Limits on short-range order in an alloy on the Shastry–Sutherland lattice

The infinite Shastry–Sutherland lattice has sites (1,−2), (−2,−1), (2,1), (−1,2), repeated with periods (6,0) and (0,6), with metric R² = x² + y². A fraction θ of the sites hold solute atoms (n = 1), and the rest host atoms (n = 0). Each symmetry class of pairs has a mean P = ⟨nᵢnⱼ⟩ and a Warren–Cowley parameter α = (P − θ²)/(θ − θ²).

class | R² | example | pairs per site
1 | 8 | (4,−1) to (2,1) | 1/2
2 | 10 | (2,1) to (−1,2) | 2
6 | 36 | (−4,1) to (2,1) | 2

Bound α₆ from both sides, over all arrangements with (θ, α₁, α₂) = (2/5, 0.5, −0.6), (1/5, −0.05, 0.4), (1/5, −0.1, −0.25), (2/5, −0.6, −0.1) or (2/5, −0.35, −0.4).

An inequality that holds in every state of a small cluster can be averaged over all the cluster's symmetry images. That makes it a linear constraint on the moments (θ, P₁, P₂, P₆) in any configuration, periodic or not. Below, a, b, c, … are the values on a cluster's sites, in order, and brackets give the classes of their pairs. Coexisting domains of periodic structures attain any weighted mean of their moments.

For (2/5, 0.5, −0.6), P = (4 + 6α)/25.
Trivially P₁ ≥ 0, so α₁ ≥ −2/3. Let I be solute atoms only at (4,−13), (8,−11), (1,−8), (10,−7), (−4,−5), (5,−4), (−2,−1), (2,1), (−7,2), (7,4), (−4,7), (5,8), (1,10), (10,11), (−1,14), (−5,16), with periods (18,0), (0,30) (60-site cell), with moments (4/15, 0, 0, 0). Let II be solute atoms only where x ≡ 2 mod 3 (4-site cell), with moments (1/2, 0, 1/4, 1/2). The mixture (3/7) I + (4/7) II attains it.
On the pair a (4,−1), b (2,1) [in class 1], L₁ = ⟨b(1−a)⟩ = θ − P₁ ≥ 0.
P₁ = θ − L₁ ≤ 2/5, so α₁ ≤ 1. Let III be the pure host, with moments (0, 0, 0, 0). Let IV be the pure solute, with moments (1, 1, 1, 1). The mixture (3/5) III + (2/5) IV attains it.

Now fix α₁ = 0.5, so that P₁ = 7/25.
Trivially P₂ ≥ 0, so α₂ ≥ −2/3. Let V be solute atoms only where y ≡ 1, 5 mod 9 (12-site cell), with moments (1/3, 0, 0, 1/6). Let VI be solute atoms only where x ≡ 1 mod 2 (4-site cell), with moments (1/2, 1/2, 0, 1/2). The mixture (2/5) I + (1/25) V + (14/25) VI attains it.
On the triangle a (2,1), b (−1,2), c (1,4) [bc in class 1; ab, ac in 2], the integer N = b+c−a has ⟨N⟩ = θ and ⟨N²⟩ = 3θ + 2P₁ − 4P₂, so N(N−1) ≥ 0 gives L₂ = θ + P₁ − 2P₂ ≥ 0.
P₂ = (θ + P₁ − L₂)/2 ≤ 17/50, so α₂ ≤ 3/4. The mixture (12/25) III + (6/25) II + (7/25) IV attains it.

Now fix α₂ = −0.6, so that P₁ = 7/25 and P₂ = 2/125.
On (1,−2), (2,1), (1,4) [ab, bc in 2; ac in 6], (a+b+c−1)(a+b+c−2) ≥ 0 gives L₃ = 1 − 3θ + 2P₂ + P₆ ≥ 0.
P₆ = 3θ + L₃ − 1 − 2P₂ ≥ 21/125, so α₆ ≥ 1/30. Let VII be solute atoms only where x − y ≡ 0, 1, 8 mod 9 (12-site cell), with moments (1/3, 1/6, 0, 0). Let VIII be solute atoms only where 3x + y ≡ 1, 11 mod 12 (8-site cell), with moments (1/2, 0, 1/4, 0). Let IX be solute atoms only where x − y ≡ 1 mod 4 (8-site cell), with moments (1/2, 1/2, 1/4, 0). The mixture (3/5) VII + (1/25) VIII + (42/125) VI + (3/125) IX attains it.
On (−4,1), (2,1) [in class 6], L₄ = ⟨a(1−b)⟩ = θ − P₆ ≥ 0.
P₆ = θ − L₄ ≤ 2/5, so α₆ ≤ 1. Let X be solute atoms only where x − y ≡ 1 mod 3 (4-site cell), with moments (1/4, 0, 0, 1/4). The mixture (3/125) III + (44/125) X + (8/125) II + (14/25) VI attains it. These bounds on α₆ span 58% of a lone pair's range, −2/3 to 1. They rule out α₆ = 0.

For (1/5, −0.05, 0.4), P = (1 + 4α)/25, so P₁ = 4/125 and P₂ = 13/125.
On the sites of L₃, (a−b+c)(a−b+c−1) ≥ 0 gives L₅ = θ − 2P₂ + P₆ ≥ 0.
P₆ = 2P₂ + L₅ − θ ≥ 1/125, so α₆ ≥ −1/5. The mixture (76/125) III + (42/125) VIII + (6/125) IX + (1/125) IV attains it.
P₆ = θ − L₄ ≤ 1/5, so α₆ ≤ 1. The mixture (31/50) III + (42/125) II + (3/125) VI + (1/50) IV attains it. These bounds on α₆ span 96% of a lone pair's range, −1/4 to 1.

For (1/5, −0.1, −0.25), P = (1 + 4α)/25, so P₁ = 3/125 and P₂ = 0.
Trivially P₆ ≥ 0, so α₆ ≥ −1/4. Let XI be solute atoms only where x + y ≡ 1, 5 mod 12 (8-site cell), with moments (1/4, 1/4, 0, 0). The mixture (61/250) III + (12/125) XI + (33/50) I attains it.
P₆ = θ − L₄ ≤ 1/5, so α₆ ≤ 1. The mixture (31/125) III + (88/125) X + (6/125) VI attains it. These bounds on α₆ span 100% of a lone pair's range, −1/4 to 1.

For (2/5, −0.6, −0.1), P = (4 + 6α)/25, so P₁ = 2/125 and P₂ = 17/125.
Trivially P₆ ≥ 0, so α₆ ≥ −2/3. The mixture (9/25) I + (12/125) VII + (68/125) VIII attains it.
On a (1,−2), b (−2,−1), c (2,1), d (−1,2), e (1,4), add these lines, whose means follow the arrows:
  a − (b + c + d) → −2θ
  2de → 2P₁
  ab + ac + bd + cd → 4P₂
  −2ae → −2P₆
  bc − ad → 0, in a further class 3, with R² = 20
Over 2⁵ states the least sum is −1, so L₆ = 1 − 2θ + 2P₁ + 4P₂ − 2P₆ ≥ 0.
P₆ = (1 − 2θ + 2P₁ + 4P₂ − L₆)/2 ≤ 97/250, so α₆ ≤ 19/20. The mixture (44/125) X + (9/125) V + (68/125) II + (4/125) VI attains it. These bounds on α₆ span 97% of a lone pair's range, −2/3 to 1.

For (2/5, −0.35, −0.4), P = (4 + 6α)/25, so P₁ = 19/250 and P₂ = 8/125.
On a (1,−2), b (4,−1), c (2,1), d (−1,2), e (5,2), f (1,4), add:
  −(a + b + d + e + f) − 2c → −7θ
  bc + df → 2P₁
  ab + ac + be + cd + ce + cf → 6P₂
  af + de → 2P₆
Over 2⁶ states the least sum is −2, so L₇ = 2 − 7θ + 2P₁ + 6P₂ + 2P₆ ≥ 0.
P₆ = (7θ + L₇ − 2 − 2P₁ − 6P₂)/2 ≥ 33/250, so α₆ ≥ −7/60. Let XII be solute atoms only where 4x + 3y ≡ 1, 2, 5, 13, 17, 25, 28, 29 mod 30 (20-site cell), with moments (2/5, 1/10, 1/20, 3/20). Let XIII be solute atoms only at (10,−7), (−4,−5), (5,−4), (1,−2), (−2,−1), (10,−1), (2,1), (8,1), (−1,2), (−5,4), (4,5), (8,7), (−7,8), (−1,8), (1,10), (7,10), with periods (18,0), (0,18) (36-site cell), with moments (4/9, 1/9, 1/9, 1/9). The mixture (39/125) V + (3/125) VII + (4/25) XII + (63/125) XIII attains it.
P₆ = (1 − 2θ + 2P₁ + 4P₂ − L₆)/2 ≤ 38/125, so α₆ ≤ 3/5. The mixture (2/125) X + (72/125) V + (32/125) II + (19/125) VI attains it. These bounds on α₆ span 43% of a lone pair's range, −2/3 to 1.

The searches whose results were kept took 0.3 s.